11 particles with the Gaussian core exp(−4r²) in a periodic 3D cell

11 identical classical particles lie in a periodic cell of volume 11, which is a 2 : 2 : 1 box. They and their images interact by v(r) = exp(−4r²). Enclose e₀, the least value of the energy per particle e.

Bounds, including those on the frustration, are rounded outwards (lower ones down, upper ones up). Gaps come from the printed bounds.

The edges are 2.802, 2.802, 1.401, and the wave exp(2πik·x) with indices (n₁ n₂ n₃) has k² = q/7.851, where q = n₁² + n₂² + 4n₃². Take Ewald's split v = s + w with s = v and w = 0, as this Gaussian is narrow, and let a hat denote the Fourier transform. Then e = b + ½ Σ s(r) + ½ Σ m ŵ(k). The first sum is over a particle's partners and images, averaged over particles, and the second over k ≠ 0, with m = |Σ exp(2πik·x)|²/121. The constant is b = [ŵ(0) − w(0)]/2 = 0. Both sums are nonnegative, and a particle's own images give 0.000389, so e₀ ≥ 0.0003.

A Bravais lattice fits if its reciprocal basis has integer indices with determinant ±11. The best found are:
basis | q | first three r (partners) | ½ Σ s | e, at most
(2 −1 −1) (1 2 1) (0 2 −1) | 9, 9, 8 | 1.027 (2), 1.05 (2), 1.081 (2) | 0.0459 | 0.0459
(1 −1 −1) (2 −1 1) (1 3 0) | 6, 9, 10 | 0.927 (2), 0.953 (2), 1.202 (2) | 0.0660 | 0.0660
(1 −1 −1) (0 2 −1) (3 0 1) | 6, 8, 13 | 0.845 (2), 1.118 (4), 1.195 (2) | 0.07561 | 0.0757
(1 0 1) (1 −3 0) (2 2 −1) | 5, 10, 12 | 0.892 (2), 0.953 (2), 1.058 (2) | 0.08133 | 0.0814
The best of 304 numerical descents is lower by 1.2×10⁻⁶ (before rounding). A particle's nearest partners average 4 at 1.01–1.05, 2 at 1.08–1.09, 2 at 1.11, 0.73 at 1.24–1.25, 0.36 at 1.27–1.28 and 0.36 at 1.30, and its verified energy gives e₀ ≤ 0.0459.

Following Delsarte and Yudin, move a function g(x) = Σ g_k cos(2πk·x)/11 from the first sum to the second. Both stay nonnegative if g lies below s summed over images and g_k ≥ −ŵ(k), and the bound rises by [g₀ − g(0)]/2. Linear programs find g, and Taylor bounds on boxes prove the inequality. Gaps are relative to the 0.0459 between b and the upper bound. The relaxed (dual) optimum can give an unused wave an impossible m ≤ −0.002, and the first with k² < 5.5 is named.
q up to | waves | lower bound | gap | violated | seconds
2 | 8 | 0.0135 | 71% | m(0 0 1) = −0.82 | 0.2
5 | 30 | 0.0376 | 18% | m(1 1 1) = −0.14 | 0.3
9 | 70 | 0.0410 | 11% | m(3 2 1) = −0.087 | 0.4
18 | 168 | 0.0410 | 11% | m(4 0 1) = −0.37 | 0.4
26 | 300 | 0.0416 | 9.4% | m(5 3 0) = −0.015 | 1.0
38 | 494 | no gain | – | m(6 0 1) = −0.050 | 0.7
So 0.0416 ≤ e₀ ≤ 0.0459.

Some waves of the best certificate, with m averaged over those related by symmetry (uncertified; 0 means zero within the solvers' tolerance):
indices | number | q | k | g_k | m, relaxed | m, trial
(1 0 0) | 4 | 1 | 0.357 | 0.201 | 0 | 1×10⁻⁶
(1 1 0) | 4 | 2 | 0.505 | 0.129 | 0 | 3×10⁻⁸
(0 0 1) | 2 | 4 | 0.714 | 0.0402 | 0 | 0
(2 0 0) | 4 | 4 | 0.714 | 0.0480 | 0 | 2×10⁻⁷
(1 0 1) | 8 | 5 | 0.798 | 0.0214 | 0 | 4×10⁻⁷
(2 1 0) | 8 | 5 | 0.798 | 0.0278 | 0 | 0.0002
(1 1 1) | 8 | 6 | 0.874 | 0.0110 | 0 | 0.0002
(2 0 1) | 8 | 8 | 1.009 | 0.00055 | 0 | 0.24
(2 2 0) | 4 | 8 | 1.009 | 0.0028 | 0 | 1×10⁻⁹
(2 1 1) | 16 | 9 | 1.071 | 0 | 0.37 | 0.25
(3 0 0) | 4 | 9 | 1.071 | 0 | 0.14 | 7×10⁻⁶
(3 1 0) | 8 | 10 | 1.129 | 0 | 0.22 | 0.25
(2 2 1) | 8 | 12 | 1.236 | 0 | 0.23 | 3×10⁻⁵
(3 0 1) | 8 | 13 | 1.287 | 0 | 0.078 | 8×10⁻⁷
(3 2 0) | 8 | 13 | 1.287 | 0 | 0.093 | 0.25
(3 3 1) | 8 | 22 | 1.674 | 0.00071 | 0 | 0.24
Over all waves, and from unrounded values, the trial's ½ Σ (ŵ + g_k) m is 42% of the gap, with 16% from (3 3 1), and its pairs' s − g is the rest.

The infinite fcc crystal has e = 0.03898. This cell provably frustrates it, by between 0.0026 and 0.0070 per particle.